# A lower bound for every wave function made of electron pairs in fixed orbitals: 6 electrons in 7 orbitals of fulminic acid with its C–N–O angle at 120°

Fulminic acid (CHNO, SMILES C#[N+][O-]), with its C–N–O angle set to 120°. It lies in the xy plane. Bond lengths in Å: C–N 1.15; N–O 1.18. We keep 6 electrons in 7 localized RHF/6-31G* orbitals, and freeze the other 16. Filled in the mean field: 1 = p(C) − sp(N), 2 = πz(C–N), 3 = πz(N–O). Empty: 4 = π*(C–N), 5 = πz*(C–N–O), 6 = outer sp(N), 7 = outer πz(N–O). Outer orbitals lie beyond the valence shells. Only h_pp and the Coulomb and exchange integrals are kept, as no others matter below.

H = Σ h_pq E_pq + ½ Σ (pq|rs) (E_pq E_rs − δ_qr E_ps), where E_pq = a†_p↑ a_q↑ + a†_p↓ a_q↓. It is defined by these rounded integrals, in units of 10 millihartree, with h_pq = h_qp and (pq|rs) = (qp|rs) = (rs|pq). Any others are zero.
h11 = −293, h22 = −262, h33 = −254, h44 = −225, h55 = −237, h66 = −144, h77 = −135
(11|11) = 64, (11|22) = 47, (11|33) = 38, (11|44) = 47, (11|55) = 51, (11|66) = 54, (11|77) = 40, (22|22) = 53, (22|33) = 33, (22|44) = 48, (22|55) = 49, (22|66) = 38, (22|77) = 36, (33|33) = 66, (33|44) = 31, (33|55) = 45, (33|66) = 33, (33|77) = 47, (44|44) = 56, (44|55) = 45, (44|66) = 37, (44|77) = 33, (55|55) = 54, (55|66) = 43, (55|77) = 43, (66|66) = 54, (66|77) = 36, (77|77) = 42
(12|12) = 2, (13|13) = 1, (14|14) = 11, (15|15) = 3, (16|16) = 10, (17|17) = 1, (23|23) = 2, (24|24) = 2, (25|25) = 13, (26|26) = 1, (27|27) = 3, (35|35) = 10, (37|37) = 7, (45|45) = 2, (46|46) = 4, (56|56) = 1, (57|57) = 6, (67|67) = 2

Proved bounds are rounded outwards, the gaps between them come from the printed numbers, and a number after “at most” is rounded up. Means, estimates and other approximate numbers below are rounded one at a time, so a list of them can miss its exact total in the last digit, and one that shows as zero may just be small.

Let E be the lowest energy of 6 electrons among states in which each of these orbitals is either empty or doubly occupied (seniority zero). They include perfect pairing, the antisymmetrized geminal power and pair coupled cluster in these orbitals, so a lower bound on E limits the expectation value of H in any of those wave functions.

## Pairs as hard-core bosons

Let b_p = a_p↓ a_p↑ and N_p = b_p†b_p, which is 0 or 1. The b of different orbitals commute, and b_p b_p† = 1 − N_p. On these states
H = Σ_p (2 h_pp + (pp|pp)) N_p + Σ_{p<q} (4 (pp|qq) − 2 K_pq) N_p N_q + Σ_{p<q} K_pq (b_p†b_q + b_q†b_p),
with K_pq = (pq|pq). Count departures from the mean-field state Φ by x_i = 1 − N_i for its filled orbitals and x_a = N_a for its empty ones. Then the first two sums are
D = −973 + 188 x1 + 159 x2 + 164 x3 + 84 x4 + 108 x5 + 244 x6 + 242 x7 + 184 x1x2 + 150 x1x3 − 166 x1x4 − 198 x1x5 − 196 x1x6 − 158 x1x7 + 128 x2x3 − 188 x2x4 − 170 x2x5 − 150 x2x6 − 138 x2x7 − 124 x3x4 − 160 x3x5 − 132 x3x6 − 174 x3x7 + 176 x4x5 + 140 x4x6 + 132 x4x7 + 170 x5x6 + 160 x5x7 + 140 x6x7

## A trial state

Moving a pair from i to a raises D by some Δ. If that were the only excitation, it would have the amplitude −t, with t = K/(Δ/2 + √(Δ²/4 + K²)), and would lower the energy by K t. These are the main ones.

| i → a | K | Δ | t | K t |
| --- | --- | --- | --- | --- |
| 1 → 4 | 11 | 106 | 0.103 | 1.13 |
| 1 → 5 | 3 | 98 | 0.031 | 0.09 |
| 1 → 6 | 10 | 236 | 0.042 | 0.42 |
| 1 → 7 | 1 | 272 | 0.004 | 0.00 |
| 2 → 4 | 2 | 55 | 0.036 | 0.07 |
| 2 → 5 | 13 | 97 | 0.1317 | 1.71 |
| 2 → 6 | 1 | 253 | 0.004 | 0.00 |
| 2 → 7 | 3 | 263 | 0.011 | 0.03 |
| 3 → 5 | 10 | 112 | 0.089 | 0.89 |
| 3 → 7 | 7 | 232 | 0.030 | 0.21 |

Tuning the amplitudes numerically for the lowest energy gives
ψ = exp(−0.1 b4†b1 − 0.02 b5†b1 − 0.04 b6†b1 − 0.03 b4†b2 − 0.13 b5†b2 − 0.01 b7†b2 − 0.08 b5†b3 − 0.03 b7†b3) Φ.
Summing exactly over its 27 configurations gives ⟨x⟩ ≈ (0.012, 0.017, 0.007, 0.011, 0.023, 0.002, 0.001). D has the mean −968.96 and the hops −8.37, both rounded up, so E ≤ −977.33.

## A nearly linear bound on D

The squares will need a positive multiple of each x, so first get rid of most of D's products. They are large, but they are nearly those of the square of the total charge. With y_i = −x_i and y_a = x_a, the sum Σ y is zero, so we may subtract (Σ λ_p y_p)(Σ y). That takes λ_p + λ_q from the coefficient of each y_p y_q, and λ_p from that of x_p, as x² = x. If every y_p y_q had the same coefficient, taking each λ to be half of it would remove them all. In general we tune the λ numerically for the best final bound, together with the bounds on the products that remain. That tuning allows the square of any combination of the b, or of the b†, and not only the simpler squares in the next section. Tuning the λ, with general squares and nothing rounded, reaches a lower bound of about −977.80 (computed, not proved). With
λ = (101, 83, 45, 79, 97, 73, 57),
D = −973 + 87 x1 + 76 x2 + 119 x3 + 5 x4 + 11 x5 + 171 x6 + 185 x7 + 4 x1x3 + 14 x1x4 − 22 x1x6 − 26 x2x4 + 10 x2x5 + 6 x2x6 + 2 x2x7 − 18 x3x5 − 14 x3x6 − 72 x3x7 − 12 x4x6 − 4 x4x7 + 6 x5x7 + 10 x6x7
Keep each positive product k_ia x_i x_a whose filled and empty orbitals are joined by a hop, and drop the other positive products. Bound each negative one by its own x, using x_p (1 − x_q) ≥ 0:
−22 x1x6 ≥ −22 x6, −26 x2x4 ≥ −26 x4, −18 x3x5 ≥ −18 x3, −14 x3x6 ≥ −14 x6, −72 x3x7 ≥ −72 x7, −12 x4x6 ≥ −12 x6, −4 x4x7 ≥ −4 x7
That leaves
D ≥ −973 + 87 x1 + 76 x2 + 101 x3 − 21 x4 + 11 x5 + 123 x6 + 109 x7 + 14 x1x4 + 10 x2x5 + 6 x2x6 + 2 x2x7

## Squares that vanish to first order

To first order in its amplitudes, a state like ψ is annihilated by B_i = b_i† + Σ_a t_ia b_a† and by B_a = b_a + Σ_i t_ia b_i. Subtract Σ z_p B_p†B_p from H. Subtract the square of b_i†b_a + t_ia too, with the weight k_ia, which uses up a kept product and costs k_ia t_ia². That removes the hop between i and a exactly if t_ia = K_ia/(z_i + z_a + k_ia). The squares of the B also contain z_p x_p + r_p (1 − x_p), where r_p = Σ_q z_q t_pq², which we round up, and the r are what lowers the bound. A hop c between two filled or two empty orbitals becomes a square when |c| (x_p + x_q) is added, so that is taken from the x too. The z should be as large as all this allows. Subtracting μ Σ y trades the filled orbitals' coefficients against the empty ones'. The numerically tuned value μ = −50 leaves room for
z = (35.6, 24.5, 49.7, 24.3, 53.6, 166.4, 151.2)
B1 = b1† + (11/73.9) b4† + (3/89.2) b5† + (10/202) b6† + (1/186.8) b7†
B2 = b2† + (2/48.8) b4† + (13/88.1) b5† + (1/196.9) b6† + (3/177.7) b7†
B3 = b3† + (10/103.3) b5† + (7/200.9) b7†
B4 = b4 + (11/73.9) b1 + (2/48.8) b2
B5 = b5 + (3/89.2) b1 + (13/88.1) b2 + (10/103.3) b3
B6 = b6 + (10/202) b1 + (1/196.9) b2
B7 = b7 + (1/186.8) b1 + (3/177.7) b2 + (7/200.9) b3

The squares' cross terms also change the hops between two filled or two empty orbitals, to c = K_pq − Σ_s z_s t_ps t_qs. The table below adds up their unrounded sizes for each orbital, and rounds up. The c are about
1.53 for 1–2, 0.80 for 1–3, 1.15 for 2–3, 1.67 for 4–5, 3.73 for 4–6, −0.05 for 4–7, 0.92 for 5–6, 5.76 for 5–7, 1.99 for 6–7

| orbital | coefficient of x, with μ | z | r | sizes of its leftover hops | what is left |
| --- | --- | --- | --- | --- | --- |
| 1 | 37 | 35.6 | 1.012 | 2.33 | 0.082 |
| 2 | 26 | 24.5 | 1.256 | 2.68 | 0.076 |
| 3 | 51 | 49.7 | 0.686 | 1.95 | 0.036 |
| 4 | 29 | 24.3 | 0.83 | 5.46 | 0.07 |
| 5 | 61 | 53.6 | 1.04 | 8.37 | 0.07 |
| 6 | 173 | 166.4 | 0.088 | 6.65 | 0.038 |
| 7 | 159 | 151.2 | 0.069 | 7.8 | 0.069 |

No leftover is negative. The terms k t² add up to at most 0.529. Hence E ≥ −973 − 1.012 − 1.256 − 0.686 − 0.83 − 1.04 − 0.088 − 0.069 − 0.529 = −978.51.

The lower bound is at most 1.18 below the upper bound. Evaluating each nonnegative part in ψ shows where that slack lies.

| part | slack |
| --- | --- |
| the squares for the filled orbitals | 0.13 |
| the squares for the empty orbitals | 0.17 |
| the squares for the leftover hops | 0.49 |
| the squares of the b_i†b_a + t | 0.05 |
| the products that were dropped or bounded | 0.32 |
| the leftover terms in x, and rounding | 0.01 |
| rounding of the total and of the rows above | 0.01 |

## Putting the other hops to work

A hop K between two filled or two empty orbitals was paid for by the plain square of b_p + b_q or its adjoint, which doesn't vanish on ψ. Use the square of B_p + B_q instead. It pays for part of the main hops as well, and should win back up to about K Σ_s (t_ps + t_qs)².

| hop | K | estimated gain |
| --- | --- | --- |
| 1–2 | 2 | 0.14 |
| 1–3 | 1 | 0.04 |
| 2–3 | 2 | 0.13 |
| 4–5 | 2 | 0.16 |
| 4–6 | 4 | 0.17 |
| 5–6 | 1 | 0.04 |
| 5–7 | 6 | 0.28 |
| 6–7 | 2 | 0.01 |

Do this for 1–2, 1–3, 2–3, 4–5, 4–6, 5–6 and 5–7, and skip any hop whose estimate is under 5% of the largest. So subtract Σ Z_pq B_p†B_q, where the matrix Z has z on its diagonal and these K off it, and is positive definite. The amplitudes must now solve Σ_j Z_ij t_ja + Σ_b t_ib Z_ba + k_ia t_ia = K_ia, and r_p = Σ t_pq Z_qs t_sp. With μ = −49, take
z = (38.3, 26.9, 51.6, 28.1, 60.3, 169.7, 155.8)
B1 = b1† + 0.1334 b4† + 0.0235 b5† + 0.0454 b6† + 0.0041 b7†
B2 = b2† + 0.0267 b4† + 0.1302 b5† + 0.0033 b6† + 0.0116 b7†
B3 = b3† − 0.0045 b4† + 0.0852 b5† − 0.0005 b6† + 0.0312 b7†
B4 = b4 + 0.1334 b1 + 0.0267 b2 − 0.0045 b3
B5 = b5 + 0.0235 b1 + 0.1302 b2 + 0.0852 b3
B6 = b6 + 0.0454 b1 + 0.0033 b2 − 0.0005 b3
B7 = b7 + 0.0041 b1 + 0.0116 b2 + 0.0312 b3

The squares' cross terms also change the hops between two filled or two empty orbitals, to c = K_pq − Z_pq − Σ t_ps Z_su t_uq. The table below adds up their unrounded sizes for each orbital, and rounds up. The c are about
−0.37 for 1–2, −0.15 for 1–3, −0.76 for 2–3, −0.24 for 4–5, −0.24 for 4–6, −0.03 for 4–7, −0.07 for 5–6, −0.19 for 5–7, 1.99 for 6–7

| orbital | coefficient of x, with μ | z | r | sizes of its leftover hops | what is left |
| --- | --- | --- | --- | --- | --- |
| 1 | 38 | 38.3 | 0.951 | 0.53 | 0.121 |
| 2 | 27 | 26.9 | 1.099 | 1.13 | 0.069 |
| 3 | 52 | 51.6 | 0.621 | 0.91 | 0.111 |
| 4 | 28 | 28.1 | 0.715 | 0.52 | 0.095 |
| 5 | 60 | 60.3 | 0.913 | 0.51 | 0.103 |
| 6 | 172 | 169.7 | 0.08 | 2.3 | 0.08 |
| 7 | 158 | 155.8 | 0.057 | 2.22 | 0.037 |

No leftover is negative. Rounding the amplitudes leaves hops between filled and empty orbitals whose sizes add up to at most 0.056. The terms k t² add up to at most 0.419. Hence E ≥ −973 − 0.951 − 1.099 − 0.621 − 0.715 − 0.913 − 0.08 − 0.057 − 0.056 − 0.419 = −977.911.

The lower bound is at most 0.59 below the upper bound. Evaluating each nonnegative part in ψ shows where that slack lies.

| part | slack |
| --- | --- |
| the squares for the filled orbitals | 0.05 |
| the squares for the empty orbitals | 0.08 |
| the squares for the leftover hops | 0.03 |
| the squares of the b_i†b_a + t | 0.02 |
| the products that were dropped or bounded | 0.32 |
| the leftover terms in x, and rounding | 0.07 |
| rounding of the total and of the rows above | 0.02 |

## Testing a natural-orbital functional

Piris's functional PNOF7 prescribes the means of x_p x_q and b_p†b_q directly, without a wave function. Pair the orbitals as 1–4 and 2–5, and let φ_p = √(⟨x_p⟩(1 − ⟨x_p⟩)). The two orbitals of a pair are excited together, with ⟨b_i†b_a⟩ = −φ_i. Orbitals of different pairs are excited independently, and yet have ⟨b_p†b_q⟩ = −φ_p φ_q. With ⟨x⟩ = 0.013 and 0.02 for the pairs, which is near its minimum, and 0 for any other orbital, its energy is about −976.11. That is above the proved bound, so this test doesn't rule these means out. We paired only orbitals whose t in the first table is over 0.05, and more pairs could lower that energy.

## Result

So, rounding outwards, −977.92 ≤ E ≤ −977.33 is proved for this Hamiltonian. The window is 0.59 wide (about 5.9 millihartree), against the 4.33 by which the upper bound lies below the mean-field determinant. Diagonalizing in floating point gives E ≈ −977.35, which isn't part of the proof.